Two-electron density-matrix bounds for 1,4-diazabutadiene (HNCHCHNH) with its N1–C1–C2–N2 dihedral at 90°, (10e, 8o)

The model geometry is planar C2h, with these bond lengths in Å: C1–N1, C2–N2 1.26; C1–C2 1.48; N1–H1, N2–H4 1.02; C1–H2, C2–H3 1.09. Angles: N1–C1–C2 127°, H2–C1–C2 116°, H1–N1–C1 115°. Dihedrals: N1–C1–C2–N2 180°, H1–N1–C1–C2 0°. From there the two halves turn rigidly about C1–C2, until the dihedral N1–C1–C2–N2 is 90°. H is the Coulomb Hamiltonian of 10 electrons in the 8 natural orbitals of a ¹A CASSCF/6-31G solution, with 10 inner orbitals (5 a, 5 b) kept full. This finite model is defined by its integrals in double precision, and its lower bounds say nothing about the continuum.

Orbitals (C2 labels; main atomic weights):
1 (a): σ(C1–C2); C 2p 46%, C 2s 44%
2 (a): σ(C–N); N 2p 66%, C 2p 25%
3 (b): σ(C–N); N 2p 63%, C 2p 23%
4 (a): π(C–N); N 2p 55%, C 2p 45%
5 (b): π(C–N); N 2p 54%, C 2p 45%
6 (a), 7 (b): π*(C–N); C 2p 52%, N 2p 47%
8 (b): σ*(C–N, C–C); C 2s 36%, N 2p 27%, C 2p 22%

The determinant Φ with occupations |22222000⟩ lies at −186.8083 hartree. E is H's lowest singlet eigenvalue, in millihartree (mEh) from there, and −E will be called the correlation energy. How closely does each positivity condition bound E, and what does it forbid?

Energy bounds are rounded outwards (lower ones down, upper ones up). The gaps and percentages that follow come from the printed numbers, and are rounded down where marked ≥.

⟨H⟩ is linear in the one- and two-electron density matrices (the moments), so its minimum under conditions that every state obeys is a lower bound, here certified in interval arithmetic. The minimizing moments are called the optimum. With annihilators a, occupations n = a†a and their total N, ⟨B†B⟩ ≥ 0 for any linear combination B of monomials aa (D), a†a† (Q) or a†a (G). For aaa (T1) or a†aa (T2), the three-electron terms cancel in ⟨B†B + BB†⟩ ≥ 0. The moments are spin-invariant, and obey the sum rules ⟨X(N − 10)⟩ = ⟨XS_z⟩ = 0 for X = 1 or a†a. So the 10 electrons form 15 singlet and 30 triplet pairs, and the 6 holes 6 and 9. The 580 distinct moments fill blocks of these sizes.
operators | A | B
D, Q, spin 0 | 20 | 16
D, Q, spin 1 | 12 | 16
G, spin 0 | 32 | 32
G, spin 1 | 32 | 32
T1, spin 1/2 | 84 | 84
T1, spin 3/2 | 28 | 28
T2, spin 1/2 | 256 | 256
T2, spin 3/2 | 112 | 112

H couples Φ by V = 164 mEh to a function with occupations |22211110⟩ that lies Δ = 1117 above it, so those two alone reach about Δ/2 − √(V² + Δ²/4) = −24. Full CI (600 ¹A functions) gives a state Ψ with the leading weights |22222000⟩ 0.909, |22211110⟩ 0.037, |22220020⟩ 0.0094, |22220200⟩ 0.0094, |22202200⟩ 0.0093, |22202020⟩ 0.0090 and occupations 1.998, 1.993, 1.991, 1.916, 1.915, 0.086, 0.086, 0.016. Ψ proves E ≤ −100.9702 and is numerically exact, so a lower bound's gap to that is its own slack. Among cheaper upper bounds, CISD (72 functions) gives −95.9, CISDT (236 functions) gives −96.2 and CISDTQ (461 functions) gives −100.921.

In the ladder, Pauli caps each spin orbital at one electron. An eigenvalue is the least value of a condition's mean square over B with coefficients of norm 1, and the last column has those below −10⁻⁵ of the next two conditions, at each optimum.
conditions | E ≥ | gap | gap over −E | seconds | eigenvalues
D | −9046 | 8945.0298 | 8859% | 0.2 | Q −4.0, G −20
D+Pauli | −5591 | 5490.0298 | 5437% | 0.2 | Q −1.0, G −6.6
DQ | −290.7 | 189.7298 | 188% | 0.2 | G −0.71, T1 −0.24
DG | −118.81 | 17.8398 | 18% | 0.4 | Q −0.042, T1 −0.035
DQG | −108.98 | 8.0098 | 7.9% | 0.5 | T1 −0.0035, T2 −0.0076
DQG+T1 | −106.36 | 5.3898 | 5.3% | 0.8 | T2 −0.0038
DQG+T2 | −101.1296 | 0.1594 | 0.16% | 7.1 | T1 −0.00001
DQG+T1+T2 | −101.1288 | 0.1586 | 0.16% | 6.9 | –

D alone lets orbital 3 [σ(C–N)] hold 4.99 electrons, and Pauli closes 39% of the D gap.

The D+Pauli optimum violates Q, for example on orbitals 1 [σ(C1–C2)] and 3 [σ(C–N)]. For B = a†₁↑a†₃↑, B†B = (1−n₁↑)(1−n₃↑) = 1 − n₁↑ − n₃↑ + n₁↑n₃↑ has the rounded mean 0.000 in Ψ, but −0.847 in that optimum. In all, Q closes 97% of the D+Pauli gap. Imposing this inequality alone gives E ≥ −5497, or 1.8% of the gain from Q. All of Q on these 2 orbitals gives E ≥ −5474, or 2.2% of that gain.

The DQ optimum violates G, for example on orbitals 6, 7 [π*(C–N)]. Take B₁ = a†₇↓a₆↓ and B₂ = a†₆↑a₇↑.
rounded mean of | Ψ | DQ
B₁†B₁ = n₆↓(1−n₇↓) = n₆↓ − n₆↓n₇↓ | 0.041 | 0.035
B₂†B₂ = (1−n₆↑)n₇↑ = n₇↑ − n₆↑n₇↑ | 0.041 | 0.029
B₁†B₂ = a†₆↓a₇↓a†₆↑a₇↑ = a†₆↑a†₆↓a₇↓a₇↑ | 0.019 | −0.116
In the last column the cross term's size exceeds the Cauchy–Schwarz limit √(0.035×0.029) = 0.032. For B = B₁ + B₂, ⟨B†B⟩ = 0.035 + 0.029 − 2×0.116 = −0.168, against 0.120 in Ψ. In all, G closes 96% of the DQ gap. Imposing this 2×2 block alone gives E ≥ −289.5, or 0.7% of the gain from G. All of G on these 2 orbitals gives E ≥ −289.0, or 0.9% of that gain.

The DG optimum violates Q, for example on orbitals 5 [π(C–N)] and 6, 7 [π*(C–N)]. Take B₁ = a†₇↑a†₇↓, B₂ = a†₆↑a†₆↓ and B₃ = a†₅↑a†₅↓.
rounded mean of | Ψ | DG
B₁†B₁ = (1−n₇↑)(1−n₇↓) = 1 − n₇↑ − n₇↓ + n₇↑n₇↓ | 0.935 | 0.935
B₂†B₂ = (1−n₆↑)(1−n₆↓) = 1 − n₆↑ − n₆↓ + n₆↑n₆↓ | 0.935 | 0.933
B₃†B₃ = (1−n₅↑)(1−n₅↓) = 1 − n₅↑ − n₅↓ + n₅↑n₅↓ | 0.021 | 0.007
B₁†B₂ = a₇↓a₇↑a†₆↑a†₆↓ = a†₆↑a†₆↓a₇↓a₇↑ | 0.019 | 0.020
B₁†B₃ = a₇↓a₇↑a†₅↑a†₅↓ = a†₅↑a†₅↓a₇↓a₇↑ | −0.097 | −0.099
B₂†B₃ = a₆↓a₆↑a†₅↑a†₅↓ = a†₅↑a†₅↓a₆↓a₆↑ | −0.097 | −0.093
For B = B₁ + B₂ + 7B₃, the last column gives ⟨B†B⟩ = 0.935 + 0.933 + 49×0.007 + 2×0.020 − 14×0.099 − 14×0.093 = −0.437, against 0.221 in Ψ. In all, Q closes 55% of the DG gap. Imposing this 3×3 block alone gains next to nothing. All of Q on these 3 orbitals gains next to nothing.

The DQG optimum violates T1, for example on orbitals 2, 3 [σ(C–N)] and 8 [σ*(C–N, C–C)]. Take B₁ = a₈↑a₃↓a₂↑ and B₂ = a₈↑a₃↑a₂↓ (braces are anticommutators).
rounded mean of | Ψ | DQG
{B₁†, B₁} = n₂↑n₃↓n₈↑ + (1−n₂↑)(1−n₃↓)(1−n₈↑) = 1 − n₂↑ − n₃↓ − n₈↑ + n₂↑n₃↓ + n₂↑n₈↑ + n₃↓n₈↑ | 0.0038 | 0.0008
{B₂†, B₂} = n₂↓n₃↑n₈↑ + (1−n₂↓)(1−n₃↑)(1−n₈↑) | 0.0034 | 0.0003
{B₁†, B₂} = [n₈↑ + (1−n₈↑)]a†₂↑a†₃↓a₃↑a₂↓ = a†₂↑a†₃↓a₃↑a₂↓ | −0.0001 | 0.0018
In the last column the cross term's size exceeds the Cauchy–Schwarz limit √(0.0008×0.0003) = 0.0005. For B = B₁ − B₂, ⟨B†B + BB†⟩ = 0.0008 + 0.0003 − 2×0.0018 = −0.0025, against 0.0074 in Ψ. In all, T1 closes 33% of the DQG gap. Imposing this 2×2 block alone gives E ≥ −108.88, or 3.8% of the gain from T1. All of T1 on these 3 orbitals gives E ≥ −108.84, or 5.3% of that gain.

The DQG optimum violates T2, for example on orbitals 2, 3 [σ(C–N)] and 8 [σ*(C–N, C–C)]. Take B₁ = a†₂↓a₈↑a₂↑ and B₂ = a†₃↓a₈↑a₃↑.
rounded mean of | Ψ | DQG
{B₁†, B₁} = n₂↑(1−n₂↓)n₈↑ + (1−n₂↑)n₂↓(1−n₈↑) = n₂↓ − n₂↑n₂↓ + n₂↑n₈↑ − n₂↓n₈↑ | 0.0007 | 0.0004
{B₂†, B₂} = n₃↑(1−n₃↓)n₈↑ + (1−n₃↑)n₃↓(1−n₈↑) | 0.0008 | 0.0003
{B₁†, B₂} = [n₈↑ + (1−n₈↑)]a†₂↑a†₃↓a₃↑a₂↓ = a†₂↑a†₃↓a₃↑a₂↓ | −0.0001 | 0.0018
In the last column the cross term's size exceeds the Cauchy–Schwarz limit √(0.0004×0.0003) = 0.0003. For B = B₁ − B₂, ⟨B†B + BB†⟩ = 0.0004 + 0.0003 − 2×0.0018 = −0.0029, against 0.0017 in Ψ. In all, T2 closes 98% of the DQG gap. Imposing this 2×2 block alone gives E ≥ −108.89, or 1.1% of the gain from T2. All of T2 on these 3 orbitals gives E ≥ −108.82, or 2.0% of that gain.

The DQG+T1 optimum violates T2, for example on orbitals 2, 3 [σ(C–N)], 5 [π(C–N)], 6, 7 [π*(C–N)] and 8 [σ*(C–N, C–C)]. Take B₁ = a†₅↓a₃↑a₂↑, B₂ = a†₇↓a₈↑a₂↑ and B₃ = a†₆↓a₈↑a₃↑.
rounded mean of | Ψ | DQG+T1
{B₁†, B₁} = n₂↑n₃↑(1−n₅↓) + (1−n₂↑)(1−n₃↑)n₅↓ = n₅↓ + n₂↑n₃↑ − n₂↑n₅↓ − n₃↑n₅↓ | 0.04031 | 0.04092
{B₂†, B₂} = n₂↑(1−n₇↓)n₈↑ + (1−n₂↑)n₇↓(1−n₈↑) | 0.00354 | 0.00179
{B₃†, B₃} = n₃↑(1−n₆↓)n₈↑ + (1−n₃↑)n₆↓(1−n₈↑) | 0.00306 | 0.00132
{B₁†, B₂} = [n₂↑ + (1−n₂↑)]a†₃↑a†₇↓a₈↑a₅↓ = a†₃↑a†₇↓a₈↑a₅↓ | 0.00491 | 0.00545
{B₁†, B₃} = −[n₃↑ + (1−n₃↑)]a†₂↑a†₆↓a₈↑a₅↓ = −a†₂↑a†₆↓a₈↑a₅↓ | 0.00412 | 0.00457
{B₂†, B₃} = −[n₈↑ + (1−n₈↑)]a†₂↑a†₆↓a₇↓a₃↑ = −a†₂↑a†₆↓a₇↓a₃↑ | −0.00097 | −0.00097
For B = B₁ − 3B₂ − 3B₃, the last column gives ⟨B†B + BB†⟩ = 0.04092 + 9×0.00179 + 9×0.00132 − 6×0.00545 − 6×0.00457 − 18×0.00097 = −0.00867, against 0.02807 in Ψ. In all, T2 closes 97% of the DQG+T1 gap. Imposing this 3×3 block alone gives E ≥ −106.29, or 1.3% of the gain from T2. All of T2 on these 6 orbitals gives E ≥ −105.94, or 8.0% of that gain.

The optima's moments, here and above, are uncertified. In this selection, n with no arrow counts both spins, and S is an orbital's spin.
rounded mean of | Ψ | DQG+T1+T2 | DQG+T1 | DQG | DQ
n₁ | 1.998 | 1.998 | 1.996 | 1.996 | 1.973
n₂ | 1.993 | 1.993 | 1.989 | 1.987 | 1.906
n₃ | 1.991 | 1.991 | 1.989 | 1.986 | 1.892
n₄ | 1.916 | 1.916 | 1.912 | 1.912 | 1.749
n₅ | 1.915 | 1.915 | 1.912 | 1.911 | 1.748
n₆ | 0.086 | 0.086 | 0.093 | 0.097 | 0.323
n₇ | 0.086 | 0.086 | 0.092 | 0.094 | 0.310
n₈ | 0.016 | 0.016 | 0.017 | 0.017 | 0.099
a†₇↑a†₇↓a₅↓a₅↑ | −0.097 | −0.097 | −0.104 | −0.099 | −0.339
a†₆↑a†₆↓a₄↓a₄↑ | −0.097 | −0.097 | −0.104 | −0.099 | −0.332
a†₆↑a†₆↓a₅↓a₅↑ | −0.097 | −0.097 | −0.091 | −0.092 | 0.136
S₄·S₅ | −0.028 | −0.028 | −0.026 | −0.032 | 0.031
S₆·S₇ | −0.028 | −0.028 | −0.026 | −0.029 | 0.045

So −101.1288 ≤ E ≤ −100.9702. CISD provably holds at least 95.9/108.98 ≥ 87.9% of the correlation energy by DQG, and 95.9/101.1288 ≥ 94.8% by DQG+T1+T2.